14 spin-polarized electrons on Haldane's sphere at 2l = 26 with softened Coulomb repulsion

N = 14 spin-polarized electrons share the 27 orbitals of one Landau level on a sphere, a finite shell with l = 13. That is the value 2l = 2 N − 2 of the composite-fermion liquid ν = 1/2 state. With n_m the number of pairs of angular momentum 2l − m (m odd), and Haldane's pseudopotentials V_m as coefficients,
H = 0.4014 n₁ + 0.2808 n₃ + 0.2302 n₅ + 0.2018 n₇ + 0.1834 n₉ + 0.1707 n₁₁ + 0.1614 n₁₃ + 0.1546 n₁₅ + 0.1494 n₁₇ + 0.1456 n₁₉ + 0.1429 n₂₁ + 0.1411 n₂₃ + 0.1401 n₂₅.
These are the rounded values for 1/√(r² + 1) (in units of e²/εℓ) in the n = 0 Landau level, with r the chord in magnetic lengths ℓ and radius √13. There is no neutralizing background. Bound the ground-state energy E.

Bounds are rounded outwards (lower ones down, upper ones up), and the certificate's constant down. Gaps come from the printed numbers.

The 13 numbers n_m ≥ 0 sum to 91. Spread evenly over the pair states they give 20.498, the mean energy of all 2.0×10⁷ states. The occupations 100001111111000000011111100 of the L_z orbitals give E ≤ 19.802. An unrestricted determinant (0.5 s) gives E ≤ 19.724. The best vector in 381,676 occupation states (63 s) gives E ≤ 19.521. Gaps to the best upper bound are given as shares of the 0.977 gained below that mean.

Minimizing ⟨H⟩ over mean n_m, under conditions that every state obeys, bounds E from below. The rank-k density multipole has the square G_k = 14 + 2 Σ R_k(m) n_m ≥ 0, where the 6j symbol in R_k(m) = 27(−1)^m{13 13 26−m; 13 13 k} makes it a polynomial in x = (26 − m)(27 − m)/364 − 1: R₁ = x, R₂ = (1092 x² + 3 x − 364)/725. The 13 holes form h_m = n_m − (1/27) w_m ≥ 0 pairs in a channel of w_m states, so n₁ ≥ 17/9, n₃ ≥ 47/27, n₅ ≥ 43/27 and so on.
With G₁ alone, the minimum 17.368 has n₇ ≈ 36.89 and n₉ ≈ 54.11, where R₁ ≈ 0.044, −0.159 and G₁ = 0. Dually, with rounded multipliers, every V_m ≥ 0.1978 + 0.0905 R₁, and Σ R_k n_m ≥ −7, so E ≥ 91·0.1978 − 7·0.0905 ≥ 17.366.
With G₁ and G₂ alone, the minimum 18.505 has n₅ ≈ 52.95, n₇ ≈ 15.98 and n₂₅ ≈ 22.08, where R₂ ≈ −0.392, −0.499, 0.984 and G₁ = G₂ = 0. Dually, again with rounded multipliers, every V_m ≥ 0.2144 + 0.1094 R₁ + 0.0350 R₂, so E ≥ 91·0.2144 − 7·0.1444 ≥ 18.499.
With G₁, …, G₃ alone, the minimum 19.100 has n₃ ≈ 25.81, n₅ ≈ 23.57, n₁₅ ≈ 40.35 and n₁₇ ≈ 1.28, where R₃ ≈ −0.433, −0.364, 0.314, 0.068 and G₁ = G₂ = G₃ = 0.
With G₁, …, G₄ alone, the minimum 19.209 has n₃ ≈ 35.53, n₅ ≈ 3.04, n₁₁ ≈ 28.59, n₁₃ ≈ 14.74 and n₂₅ ≈ 9.10, where R₄ ≈ −0.338, 0.111, 0.010, −0.285, 0.945 and G₁ = G₂ = G₃ = G₄ = 0.
Each row gives the bound, and the multipole that its minimum violates most, both from unrounded n_m.
conditions | E ≥ | gap | worst multipole | time
G_k, k ≤ 1 | 17.368 | 220% | G₂ = −73 | <1 ms
G_k, k ≤ 2 | 18.505 | 104% | G₃ = −70 | <1 ms
G_k, k ≤ 3 | 19.100 | 43% | G₄ = −34 | 1 ms
G_k, k ≤ 4 | 19.209 | 32% | G₁₁ = −30 | 1 ms
G_k, k ≤ 5 | 19.260 | 27% | G₁₁ = −13 | 2 ms
G_k, k ≤ 6 | 19.260 | 27% | G₁₁ = −13 | 2 ms
G_k, k ≤ 8 | 19.260 | 27% | G₁₁ = −13 | 2 ms
G_k, k ≤ 10 | 19.261 | 27% | G₁₁ = −11 | 3 ms
G_k, k ≤ 12 | 19.279 | 25% | G₁₃ = −10 | 5 ms
G_k, k ≤ 16 | 19.291 | 24% | G₂₂ = −3.4 | 9 ms
G_k, k ≤ 20 | 19.291 | 24% | G₂₂ = −3.4 | 10 ms
G_k, k ≤ 26 | 19.292 | 23% | all ≥ 0 | 10 ms
all G_k, holes | 19.292 | 23% | all ≥ 0 | 20 ms
Onsager's choice, subtracting the potential's own multipole expansion, gives 19.013 (gap 52%).

A rounded certificate for the full linear program subtracts
0.08018 G₁ + 0.04717 G₂ + 0.02286 G₃ + 0.00795 G₄ + 0.00132 G₅ + 0.00077 G₁₀ + 0.00267 G₁₁ + 0.00385 G₁₂ + 0.00328 G₁₃ + 0.00162 G₁₄ + 0.0003 G₂₂ + 0.00046 h₁₉
from H, leaving the constant −2.40733 and pair energies ≥ 0.23845. So E ≥ 91·0.23845 − 2.40733 ≥ 19.291. The best trial state's excess of 0.230 over that sits, by unrounded values, in G₃ (24%), G₄ (21%), G₂ (17%), G₁₂ (7%), G₅ (6%) and G₁₃ (6%), with the other 19% in smaller terms. The unrounded certificate, which isn't printed, proves the stronger 19.292.

For cubic O, O†O + OO† has no three-body part, so it constrains the n_m too. Its positivity for O = a†a†a† (T1: 35 blocks up to 5×5, 60 ms) gives 19.411 (gap 11%). Adding O = a†a†a (T2: 39 blocks up to 13×13, 0.1 s) gives 19.464 (gap 5.8%). In all, 19.464 ≤ E ≤ 19.521, with the lower bound from the run with T2, whose own certificate isn't printed.

The mean n_m for m ≤ 19 at each optimum, and the structure factor from all the unrounded n_m (uncertified):
m | x | spread evenly | linear program | + T1, T2 | best trial
1 | 0.79 | 13.22 | 2.45 | 5.62 | 6.44
3 | 0.52 | 12.19 | 26.96 | 19.57 | 17.95
5 | 0.27 | 11.15 | 9.74 | 11.44 | 11.25
7 | 0.04 | 10.11 | 1.62 | 7.14 | 8.74
9 | −0.16 | 9.07 | 8.01 | 8.58 | 9.36
11 | −0.34 | 8.04 | 12.37 | 9.94 | 9.12
13 | −0.50 | 7.00 | 14.70 | 8.94 | 7.60
15 | −0.64 | 5.96 | 4.51 | 6.34 | 5.97
17 | −0.75 | 4.93 | 1.11 | 4.06 | 4.79
19 | −0.85 | 3.89 | 0.56 | 2.99 | 3.91
G_k/14 for k = 1, …, 12, linear program: 0, 0, 0, 0, 0, 3.20, 1.67, 0.70, 0.79, 0, 0, 0.
+ T1, T2: 0.00, 0.05, 0.14, 0.32, 0.65, 1.79, 1.17, 0.83, 0.57, 0.39, 0.27, 0.22.
Best trial: 0.01, 0.06, 0.17, 0.43, 0.80, 1.32, 1.21, 0.81, 0.57, 0.41, 0.32, 0.29.

Adding ⟨H⟩ ≤ 19.521 and extremizing each quantity proves that every ground state has 5.54 ≤ ⟨n₁⟩ ≤ 7.31, 14.79 ≤ ⟨n₃⟩ ≤ 20.48, 8.07 ≤ ⟨G₆⟩ ≤ 30.89 and G₁ ≤ 0.760. As L(L + 1) = 182 G₁, its angular momentum is L ≤ 11, out of a possible 91.